Rydberg blockade on a 16-site patch of the maple-leaf lattice, at detuning Δ = 4

16 atoms sit on a triangular grid of spacing 1 (dots are empty):
 1   2   .   .   .   .
   3   4   .   5   6   7
 .   8   9  10  11  12
  13  14  15  16   .   .
A radius of 1.9 blockades 46 pairs. No such pair may be doubly excited. In units of half the Rabi frequency, H = −Σ σˣᵢ − Δk on the allowed configurations, where k counts excited atoms and Δ = 4. Bound the lowest energy E₀.

Bounds, including those on Hψ/ψ, ⟨k⟩ and the cliques' levels, are rounded outwards (lower ones down, upper ones up). Widths come from the printed bounds.

Keeping the blockade only inside the cliques {1,2,3,4}, {5,9,10,16}, {6,7,11,12}, {8,13,14}, {15} enlarges the space, which can only lower the energy. Each clique is then a superatom whose drive grows as √size, with lowest level −(4 + √(16 + 4×4))/2 > −4.829, −(4 + √(16 + 4×3))/2 > −4.646 and −(4 + √(16 + 4×1))/2 > −4.237, so E₀ ≥ −3×4.829 − 4.646 − 4.237 = −23.37.

Off-diagonal elements are ≤ 0, so E₀ ≥ min Hψ/ψ for any ψ > 0 (Barta). The N(k) configurations with k excitations leave at most F(k) atoms free to be excited. Take ψ = 1.46ᵏ. Then Hψ/ψ (last column) is lowest for an excited set that leaves the most free:
k | N | such a set | its free atoms | F | −k/1.46 − 4k − 1.46F ≥
0 | 1 | {} | {1…16} | 16 | −23.36
1 | 16 | {1} | {5…16} | 12 | −22.21
2 | 74 | {1,7} | {5,8,9,10,13,14,15,16} | 8 | −21.05
3 | 108 | {5,7,15} | {1,2,3,4,13} | 5 | −21.36
4 | 44 | {5,7,13,15} | {1,2,4} | 3 | −23.12
5 | 3 | {1,5,7,13,15} | {} | 0 | −23.43
So this ψ gives E₀ ≥ −23.43. From above, ψ = 10.7ᵏ weights the rows by N×114.49ᵏ, mostly k = 4 (11.3%) and k = 5 (88.4%). The unrounded weights give ⟨k⟩ ≥ 4.881, so E₀ ≤ −(4 + 2/10.7)⟨k⟩ ≤ −20.43.

Now let ψ be any function of k. Barta gives E₀ ≥ −23.06 if every ratio r(k) = ψ(k+1)/ψ(k) has F(k)r(k) ≤ 23.06 − 4k − k/r(k−1). Rounding each down:
  r(0) = 23.06/16 → 1.441
  r(1) = (23.06 − 4 − 1/1.441)/12 → 1.53
  r(2) = (23.06 − 8 − 2/1.53)/8 → 1.719
  r(3) = (23.06 − 12 − 3/1.719)/5 → 1.862
  r(4) = (23.06 − 16 − 4/1.862)/3 → 1.637
and finally 23.06 − 20 − 5/1.637 ≈ 0.0056 ≥ 0. This is a tridiagonal eigenproblem with squared off-diagonals (k+1)F(k) = 16, 24, 24, 20, 15. Rayleigh's upper bound replaces F(k) by its mean (k+1)N(k+1)/N(k), giving 16, 2²×74/16 ≈ 18.5, 3²×108/74 ≈ 13.1, 4²×44/108 ≈ 6.52, 5²×3/44 ≈ 1.70.

Barta's and Rayleigh's bounds, each optimized separately, with parameters counted after symmetry and widths relative to the 1.59455 that driving provably gains below −20:
  ψ(k), from the two tridiagonal eigenvalues (5 parameters): [−23.0562, −20.4755], 162%
  a factor per excited atom (16 parameters): [−21.9306, −21.5943], 21%
  × a function of k (20 parameters): [−21.6553, −21.5944], 3.8%
  × a factor per free atom (34 parameters, 0.1 s): [−21.5967, −21.5945], 0.14%
  × pair factors at distance 2 in the blockade graph (71 parameters, 0.3 s): [−21.59478, −21.59455], 0.014%
  eigenvector (all 246 configurations): [−21.59456, −21.59455]

Eigenvectors also give E₀ ≥ −20.4336 at Δ = 3.75 and −22.7642 at 4.25. By concavity in Δ, the ground state's ⟨k⟩ lies between 4(21.59455 − 20.4336) = 4.6438 and 4(22.7642 − 21.59455) = 4.6786. So a measurement finds one of the 3 maximum independent sets with probability ≥ ⟨k⟩ − 4 ≥ 0.6438 (numerically 0.70).